Extinction rate of a population with one-way infection, pair reproduction and death by crowding

Each site of an infinite chain is empty (0) or holds a particle (1). Strings of adjacent sites change as follows:
1 → 0 at rate 1
10 → 11 at rate 0.75
110 → 111 and 011 → 111 at rate 0.5 each
111 → 101 at rate 1
Bound the gap α above the empty state: the supremum of the rates at which the mean particle number decays exponentially from every finite start.

Bounds are rounded outwards (lower ones down, upper ones up). Percentages come from the printed bounds.

Let [w] count the occurrences of a pattern w, with * for any site, and let a prime denote the expected rate of change. Empty sites can be eliminated, as in [10] = [1] − [11]. Then
[1]′ = −0.25[1] + 0.25[11] − 2[111]
[11]′ = 0.75[1] − 1.75[11] + 0.75[1*1] − 3.75[111] + 0.5[1*11] + 0.5[11*1] − [1111]
[1*1]′ = 1.75[11] − 2[1*1] − 1.75[111] + 0.75[1**1] − 0.75[11*1] − 2[1111] + 0.5[1**11] − 0.5[1*111] + 0.5[11**1] − 0.5[111*1]
[111]′ = 1.75[11] + 0.75[1*1] − 6.5[111] + 1.25[1*11] + 0.5[11*1] − 3.75[1111] + [11*11] − [11111]

Lower bounds. These equations need not close. It is enough to find a combination F, at least a multiple of the particle number, with F′ ≤ −γF in every finite configuration; then α ≥ γ.
- F = [1] has F′ = −0.25[1] + 0.25[11] − 2[111]. On the configurations 1, 11, 101, 111, 1001, 1011, 1101, 1111, −F′/F is 0.25, 0.13, 0.25, 0.75, 0.25, 0.17, 0.17, 1.06. In general −F′ − 0.12F = 0.005[1] + 0.125[010] + 1.875[111] ≥ 0, so α ≥ 0.12.
- F = 50[1] − 7[11] − 6[1*1] − 6[111] = 31[1] + 13[01] + 6[001] + 12[011] has F′ = −17.75[1] + 3.75[11] + 2.25[1*1] − 24.25[111] − 4.5[1**1] − 11[1*11] − 2[11*1] + 41.5[1111] − 3[1**11] + 3[1*111] − 3[11**1] − 6[11*11] + 3[111*1] + 6[11111]. On the configurations 1, 11, 101, 111, 1001, 1011, 1101, 1111, −F′/F is 0.36, 0.34, 0.35, 0.55, 0.40, 0.46, 0.39, 0.51. In general −F′ − 0.34F = 0.065[1] + 0.475[101] + 1.395[111] + 24[0111] + 5.185[1001] + 15.5[1011] + 5.815[1101] + 0.685[01000] + 3[10011] + 2.315[11001] + 12[11011] ≥ 0, so α ≥ 0.34.

Upper bounds. Ending the process once its particles span more than 3 sites only speeds the decay. The shapes 1, 11, 101, 111 then have the generator G = [[−1.75,0.75,0,0], [2,−3.75,0,1.75], [2,0,−3.5,0.75], [0,2,2,−5.75]]. The vector f = (31, 38, 31, 28) has −Gf = (25.75, 31.5, 25.5, 23) ≤ 0.831f, so α ≤ 0.831. Widths 2, 4, 6, 9, 12 with f optimized give 1.17, 0.653, 0.499, 0.437, 0.4242 (the last in 4 s).

An F with F′ ≥ −γF likewise gives α ≤ γ. Linear programs over the patterns up to each length, verified in integers, give:
length | α ≥ | α ≤ | seconds
1 | 0.125 | 2.00 | 0.2
2 | 0.125 | 0.810 | 0.2
3 | 0.349 | 0.601 | 0.2
4 | 0.409 | 0.514 | 0.3
5 | 0.4177 | 0.468 | 0.3
6 | 0.4199 | 0.446 | 0.7
8 | 0.4206 | 0.4287 | 9.8

So 0.4206 ≤ α ≤ 0.4242, a width of 0.85% of the upper bound. Counts of single sites reach 29% of the upper bound.